The three lowest ¹S levels of O⁶⁺, with all forces screened at κ = 0.1

Two electrons move in continuous space around a fixed nucleus of charge 8. In atomic units,
H = p₁²/2 + p₂²/2 − 8exp(−0.1r₁)/r₁ − 8exp(−0.1r₂)/r₂ + exp(−0.1r₁₂)/r₁₂.
The ¹S sector has L = 0, even parity and symmetry in the positions of 1 and 2. Its continuum starts at E∞, the screened 1s energy of O⁷⁺. Enclose its lowest levels E₁ ≤ E₂ ≤ E₃, relative to the binding energies Bₖ = E∞ − Eₖ, taking the bound on E₄ from a homotopy.

Bounds and the final ranges are rounded outwards (lower ends down, upper ends up), but Ritz values along the path to the nearest. Gaps, shortfalls and margins come from the printed numbers, unless stated otherwise.

The start. Dropping exp(−0.1r₁₂)/r₁₂ leaves H(0), two electrons in −8exp(−0.1r)/r. Counting nodes in interval arithmetic gives −31.207438550 ≤ E∞ ≤ −31.207438549. Every other orbital lies above −7.3, and twice that exceeds E∞, so below E∞ one electron stays in 1s. Screening raises a level by between 0 and 0.8:
orbital | Coulomb | screened ≥ | Coulomb + 0.8
1s | −32.0000 | −31.2075 | −31.2000
2s | −8.0000 | −7.2293 | −7.2000
3s | −3.5556 | −2.8193 | −2.7556
4s | −2.0000 | −1.3087 | −1.2000
5s | −1.2800 | −0.6420 | −0.4800
6s | −0.8889 | −0.3102 | −0.0889
Adding E∞, the lowest ¹S levels of H(0) are at least −62.415 (1s²), −38.437 (1s2s), −34.027 (1s3s), −32.517 (1s4s), −31.850 (1s5s) and −31.518 (1s6s).

The homotopy. H(t) = H(0) + t exp(−0.1r₁₂)/r₁₂ increases with t, so a lower bound on a level holds for all later t. Each step picks a t at which level j is still under the known bound ρ on level j + 1, and bounds level j by Temple's inequality, Eⱼ ≥ ⟨H⟩ − σ²/(ρ − ⟨H⟩), for a function of 93 terms with variance σ². It starts from H(0)'s level 6, and rounds each bound down:
t | known | ⟨H(t)⟩ | σ² | new
1 | E₆ ≥ −31.518 | −31.6540 | 3.04e-4 | E₅ ≥ −31.657
1 | E₅ ≥ −31.657 | −32.1330 | 0.0143 | E₄ ≥ −32.164
So the index falls from 6 to 4, and that level's Ritz value at t = 1 is −32.162.

The lowest Ritz values along the path, in the homotopy's space of 93 terms:
t | E₁ | E₂ | E₃ | E₄ | E₅
0 | −62.415 | −38.437 | −34.027 | −32.516 | −31.849
0.25 | −61.200 | −38.005 | −33.844 | −32.422 | −31.797
0.5 | −60.004 | −37.587 | −33.667 | −32.332 | −31.747
0.75 | −58.828 | −37.184 | −33.497 | −32.245 | −31.699
1 | −57.671 | −36.795 | −33.332 | −32.162 | −31.654

Temple and Lehmann. Take the bound on E₄ as ρ = −32.164. No level lies between E₃ and ρ, so (H − E₃)(H + 32.164) ≥ 0. Any ψ with ⟨H⟩ < −32.164 and variance σ² then gives E₃ ≥ ⟨H⟩ − σ²/(−32.164 − ⟨H⟩). Temple's bound uses the third Rayleigh–Ritz function, and Lehmann's the function that maximizes the right-hand side, among
ψ = P(Ω) exp(−8r₁ − 3r₂) + P(Ω − 2) exp(−12r₁ − 12r₂) + (1 ↔ 2),
where each P(n) is any polynomial of degree n in r₁, r₂, r₁₂ (absent for n < 0). The table gives the Ritz upper bound, that function's variance, the two lower bounds, and the gap from Lehmann to Ritz.
Ω | terms | Ritz | σ² | Temple | Lehmann | gap/B₃ | seconds
1 | 4 | −3.5 | 1840 | – | – | – | 0.04
2 | 11 | −32.94 | 21.7 | −61 | −37.0 | 1.9 | 0.09
3 | 23 | −33.30 | 1.56 | −34.7 | −33.42 | 0.056 | 0.2
4 | 42 | −33.3312 | 0.179 | −33.49 | −33.3398 | 0.0040 | 0.4
5 | 69 | −33.33238 | 0.00676 | −33.3382 | −33.33314 | 3.6e-4 | 0.8
6 | 106 | −33.332425 | 6.65e-4 | −33.33300 | −33.33254 | 5.4e-5 | 2
7 | 154 | −33.3324269 | 7.54e-5 | −33.332492 | −33.332454 | 1.3e-5 | 4
Up to Ω = 1 the Ritz value exceeds −32.164, so no lower bound is given. At Ω = 3, by the unrounded values, Lehmann gives up about 0.016 in ⟨H⟩ to cut σ² from 1.56 to 0.135. Interval arithmetic certifies −33.332454 ≤ E₃ ≤ −33.3324269, and the upper bound gives the scale B₃ ≈ 2.125.

A certificate of 10 terms:
ψ = (1 − 4.5r₂ + 2.2r₂² − 0.22r₂r₁₂ + 0.18r₂²r₁₂ + 1.4r₂⁴) exp(−8r₁ − 3r₂) + (0.43r₁₂ − 3.3r₁r₂ + 6.2r₂r₁₂ − 1.7r₁₂²) exp(−12r₁ − 12r₂) + (1 ↔ 2)
has ⟨H⟩ ≈ −33.3257 and σ² ≈ 0.0719. Subtracting 0.0719/1.1617 gives E₃ ≥ −33.388, which is 0.026 B₃ short of the upper bound. Refitting without each term in turn, with unrounded coefficients, multiplies the shortfall by 26, 20, 5.5, 1.5, 1.3, 51, 2.0, 1.9, 2.2, 1.7.

What mattered for E₃. With the space at Ω = 6 restricted in one way at a time, the unrounded bounds lie this far from the unrounded Ritz value at Ω = 7, in units of B₃:
restriction | terms | Ritz above | Lehmann below
full space | 106 | 6.7e-7 | 5.2e-5
without exp(−12r₁ − 12r₂) | 84 | 1.7e-5 | 0.0033
no r₁₂ in P | 37 | 7.7e-4 | 0.043
even powers of r₁₂ in P | 64 | 9.9e-5 | 0.036
P linear in r₁₂ | 64 | 2.1e-5 | 0.0076
P quadratic in r₁₂ | 83 | 1.4e-6 | 5.3e-4

Level 2. The lower bound on E₃, rounded down, now serves as ρ = −33.34, with
ψ = P(Ω) exp(−8r₁ − 4.5r₂) + P(Ω − 2) exp(−12r₁ − 12r₂) + (1 ↔ 2).
Ω | terms | Ritz | σ² | Temple | Lehmann | gap/B₂ | seconds
1 | 4 | −36.2 | 19.4 | −43.0 | −41.2 | 0.89 | 0.05
2 | 11 | −36.776 | 2.11 | −37.40 | −36.91 | 0.024 | 0.1
3 | 23 | −36.7938 | 0.189 | −36.849 | −36.812 | 0.0033 | 0.3
4 | 42 | −36.7945 | 0.0137 | −36.7985 | −36.7970 | 4.5e-4 | 0.5
5 | 69 | −36.794559 | 0.00238 | −36.79525 | −36.79494 | 6.8e-5 | 1
6 | 106 | −36.794561 | 4.63e-4 | −36.79470 | −36.794633 | 1.3e-5 | 2
7 | 154 | −36.7945617 | 1.44e-4 | −36.794604 | −36.794582 | 3.6e-6 | 5
At Ω = 2, by the unrounded values, Lehmann gives up about 0.019 in ⟨H⟩ to cut σ² from 2.11 to 0.507. So −36.794582 ≤ E₂ ≤ −36.7945617, and the upper bound gives the scale B₂ ≈ 5.587.

A certificate of 9 terms:
ψ = (1 − 15r₂² − 0.85r₁² − 0.64r₂r₁₂) exp(−8r₁ − 4.5r₂) + (1.2 + 6.8r₂ + 0.74r₁₂ + 18r₂r₁₂ − 3.9r₁₂²) exp(−12r₁ − 12r₂) + (1 ↔ 2)
has ⟨H⟩ ≈ −36.7769 and σ² ≈ 0.238. Subtracting 0.238/3.4369 gives E₂ ≥ −36.847, which is 0.0094 B₂ short of the upper bound. Refitted without each term in turn, the shortfall grows by factors of 65, 400, 1.6, 1.7, 42, 7.1, 1.7, 3.1, 2.1.

Uncertified moments of three trial functions for E₂, where a cusp is the mean logarithmic slope of ψ at contact:
function | Ritz, Ω = 2 | Lehmann, Ω = 2 | Ritz, Ω = 7
⟨r₁⟩ = ⟨r₂⟩ | 0.5004 | 0.4863 | 0.5142
⟨r₁₂⟩ | 0.8361 | 0.8097 | 0.8630
⟨1/r₁₂⟩ | 1.660 | 1.739 | 1.626
cusp in r₁ (Kato's value: −8) | −8.110 | −8.008 | −8.000
cusp in r₁₂ (Kato's value: 0.5) | 0.209 | 0.346 | 0.493

Level 1. The lower bound on E₂, rounded down, now serves as ρ = −36.8, with
ψ = P(Ω) exp(−8r₁ − 8r₂) + P(Ω − 2) exp(−18r₁ − 18r₂) + (1 ↔ 2).
Ω | terms | Ritz | σ² | Temple | Lehmann | gap/B₁ | seconds
0 | 1 | −57.51 | 17.7 | −58.37 | −58.37 | 0.033 | 0.03
1 | 3 | −57.659 | 3.14 | −57.81 | −57.735 | 0.0029 | 0.04
2 | 8 | −57.670 | 0.4384 | −57.692 | −57.682 | 4.5e-4 | 0.1
3 | 16 | −57.6706 | 0.105 | −57.6757 | −57.6737 | 1.2e-4 | 0.2
5 | 47 | −57.670763 | 0.00327 | −57.67092 | −57.670860 | 3.7e-6 | 0.8
7 | 104 | −57.67076591 | 1.0833e-4 | −57.6707712 | −57.6707689 | 1.1e-7 | 3
So −57.6707689 ≤ E₁ ≤ −57.67076591, and the upper bound gives the scale B₁ ≈ 26.46.

A certificate of 8 terms:
ψ = (1 + 0.4r₁₂ + 1.6r₂² − 0.67r₁r₂ + 1.2r₂r₁₂ − 0.83r₁₂² − 2.4r₂²r₁₂ + 0.65r₁₂³) exp(−8r₁ − 8r₂) + (1 ↔ 2)
has ⟨H⟩ ≈ −57.66879 and σ² ≈ 0.145. Subtracting 0.145/20.86879 gives E₁ ≥ −57.6758, which is 1.9e-4 B₁ short of the upper bound. Refitted without each term in turn, the shortfall grows by factors of 1600, 26, 6.6, 3.5, 2.9, 6.8, 1.9, 2.4.

Where the slack in E₁ is. By quadrature, each range of the larger distance holds these shares of the Ritz function's probability and variance:
max(r₁, r₂) | probability at Ω = 5 | σ² at Ω = 2 | σ² at Ω = 5
below 0.06 | 0.4% | 14.8% | 8.5%
0.06 to 0.1 | 3.4% | 23.9% | 5.9%
0.1 to 0.3 | 65.3% | 45.6% | 68.9%
0.3 to 0.7 | 30.5% | 14.8% | 14.6%
above 0.7 | 0.4% | 0.9% | 2.1%

What the starting level buys:
start at t = 0 | steps in t | E₄ ≥ | margin over E₃'s upper bound, in B₃
E₄ ≥ −32.517 | none | −32.517 | 0.38
E₅ ≥ −31.85 | 1 | −32.165 | 0.55
E₆ ≥ −31.518 | 1, 1 | −32.164 | 0.55

What follows. One unit of energy is about 27.211 eV, and the approximate values come from the lower ends. The last 2 columns show how far each lower bound falls short of the best upper one, divided by that level's scale.
k | Bₖ | ≈ Bₖ in eV | H(0) | Lehmann
1 | 26.46332736 to 26.46333036 | 720 | 0.18 | 1.1e-7
2 | 5.5871231 to 5.5871435 | 152 | 0.29 | 3.6e-6
3 | 2.1249883 to 2.1250155 | 57.8 | 0.33 | 1.3e-5
The fourth ¹S level is bound by at most 0.96.